Weighted clusters for the SU(3) Heisenberg model on the triangular kagome lattice, J = (1, 1)

SU(3) spins, each with three colours, sit on the infinite triangular kagome lattice (a kagome lattice with a small triangle set into each triangle). Its 2D cell has nine sites (A1 to A3, B1 to B6), and B5(0,−1) is B5 shifted by (0,−1) cells. Each cell's 18 bonds form two symmetry classes:
class 1, J₁ = 1: A1–B1, A1–B3, A1–B5(0,−1), A1–B6(0,−1), A2–B1, A2–B2, A2–B4, A2–B5, A3–B2, A3–B3, A3–B4(−1,0), A3–B6(−1,0) (making a connected net)
class 2, J₂ = 1: B1–B2, B1–B3, B2–B3, B4–B5, B4–B6, B5–B6 (making triangles)
H = Σ J Pᵢⱼ counts each bond once. Pᵢⱼ swaps two sites' colours. Bound the ground-state energy per site, e.

Bounds are rounded outwards (lower ones down, upper ones up). Gaps and percentages come from the printed numbers.

Let p₁, p₂ be the means of ⟨P⟩ over each class. Then e = (4/3)p₁ + (2/3)p₂. The contents of Young diagrams with at most three rows show 4p₁ ≥ −2 on a four-arm star (A1, B1, B3, B5(0,−1), B6(0,−1)) and 2p₁ + 2p₂ ≥ −2 on a four-arm star (B1, A1, A2, B2, B3). Multiplying by 1/6 and 1/3 and summing gives e ≥ −1.0000.

Any state bounds e from above. These repeat a unit along the given cell vectors, perhaps with commuting or disjoint gates on top, so that interval arithmetic can evaluate them on the infinite lattice.
optimized unit | repeated by | e ≤
nine unentangled spins | (1,0) (0,1) | 10⁻⁶
one 9-site cluster | (1,0) (0,1) | −0.6985
two 9-site clusters joined by four 3-site gates | (1,0) (1,−2) | −0.7024

For Anderson's cluster bound, spread one cell's total couplings, 12 for p₁ and 6 for p₂, over the matching terms in a cluster, to make an operator W. Averaged over its symmetry copies, ⟨W⟩ = 9e in the ground state, so e ≥ λ/9 for its lowest eigenvalue λ. The weights can be tuned, and other terms added with weights that cancel over equivalent places, since neither changes that average. These are five of 38 clusters tried with tuned weights, each the best trade-off of bound and simplicity in its size range, except II, picked as a weaker contrast:
I, A1 with three of its four neighbours and one further site: A1, B1, B3, B5(0,−1), B2
II, a class-2 triangle with its three neighbours: B1, B2, B3, A1, A2, A3
III, A1 with its four neighbours and two further sites: A1, B1, B3, B5(0,−1), B6(0,−1), B2, B4(0,−1)
IV, B1 with its four neighbours and four further sites: B1, B2, B3, A3, B4(−1,0), B6(−1,0), B5(−1,0), A1, A2
V, A1 with its four neighbours and six further sites: A1, B1, B3, B5(0,−1), B6(0,−1), B2, B4(0,−1), A2, A3, A2(0,−1), A3(1,−1)

The table has certified lower bounds on e, with the number of free weights in brackets. The gap is from a row's best bound to the best trial state's energy, relative to 1.3691, that state's depth below the infinite-temperature energy 2/3.
cluster | sites | bonds by class | equal weights | tuned weights | added pair terms | added three-site terms | gap | seconds
I | 5 | 3+3 | −1.1502 | −1.0569 (4) | none free | −1.0569 (5) | 26% | <0.1
II | 6 | 6+3 | −1.1112 | none free | none free | none free | 30% | <0.1
III | 7 | 4+6 | −1.0125 | −0.9125 (1) | none free | none free | 15% | 0.2
IV | 9 | 8+6 | −1.0933 | −0.8802 (6) | −0.8662 (10) | −0.8657 (25) | 12% | 1
V | 11 | 12+6 | −0.9655 | −0.8573 (3) | −0.8352 (5) | not run | 9.7% | 7
On V, tuned weights close 41% of the gap from −0.9655 and added pair terms 8.4%. The 5 sites of I beat the 6 of II by 0.0543.

Number the sites of V from 1 to 11. Each row's terms share its weight evenly.
for | terms | equal weight | mean in a ground state of that W | tuned weight
p₁ | 1–2, 1–3, 1–4, 1–5 | 4 | −0.381 | 9.3
p₁ | 2–8, 3–9, 4–10, 5–11 | 4 | −0.800 | 1.2
p₁ | 6–8, 6–9, 7–10, 7–11 | 4 | −0.633 | 1.5
p₂ | 2–3, 4–5 | 2 | −0.066 | 1.1
p₂ | 2–6, 3–6, 4–7, 5–7 | 4 | −0.325 | 4.9
Equal weights let p₁ be −0.800 on 2–8 but −0.381 on the equivalent 1–2. Tuning gives these two terms the weights 0.30 and 2.3, and both means become −0.443 in a mixture of the tuned W's lowest states. For the Young diagrams [4,4,3], [5,3,3], [6,3,2], [5,4,2], [7,2,2], W's lowest levels are −7.7157, −7.5077, −7.0967, −7.0119, −6.0367, and no other sector goes below the least of them. With these rounded weights, interval Cholesky factorization proves W ≥ −7.7157, so e ≥ −0.8573.

That optimum still tells apart operators that the lattice makes equivalent. Added terms equalize the set below, the best of up to four tried, using one of the two further free weights.
added terms | mean beforehand | weight
P on 1–8, 1–9, 1–10, 1–11 | 0.177 | 0.58
P on 8–9, 10–11 | −0.399 | −0.58
The five earlier weights are now 8.32, 2.1, 1.58, 1.85, 4.15. With this rounding, W ≥ −7.5185, so e ≥ −0.8354, a gain of 0.0219. The table's −0.8352 comes from a separate certificate, with all five free weights tuned to seven decimals.

The best lower bound is the table's entry for V with added pair terms, whose certificate isn't printed. So −0.8352 ≤ e ≤ −0.7024, which is 0.7024 to 0.8352 below the unentangled state's 0. Diagonalizing 9 sites with periods (1,0) (0,1) gives an uncertified −0.8657, which the lower bound rules out for the infinite lattice.
uncertified mean | optimum of cluster V | best trial state | difference × coefficient in e
p₁ | −0.4243 | −0.3016 | 0.1636
p₂ | −0.4041 | −0.4505 | −0.0309
The last column adds up to 0.1327, which differs from cluster V's gap of 0.1328 owing to rounding.

Retuning cluster IV, without added terms, at other values of J₂ gives these bounds, beside its uncertified means:
J₂ | e ≥ | p₁ | p₂
0.25 | −0.7052 | −0.50 | −0.26
0.5 | −0.7540 | −0.49 | −0.32
0.75 | −0.8124 | −0.47 | −0.38
1.25 | −0.9576 | −0.41 | −0.49
1.5 | −1.0448 | −0.37 | −0.55
2 | −1.2484 | −0.27 | −0.67
Used as a trial state at another J₂, the original ground state has energy e + ((2/3)p₂)(J₂ − 1), which can't be below that row's bound. Since e ≤ −0.7024, J₂ = 2 gives p₂ ≥ (−1.2484 + 0.7024)/(2/3) ≥ −0.819 and J₂ = 0.25 gives p₂ ≤ (−0.7052 + 0.7024)/(−0.5) ≤ 0.006.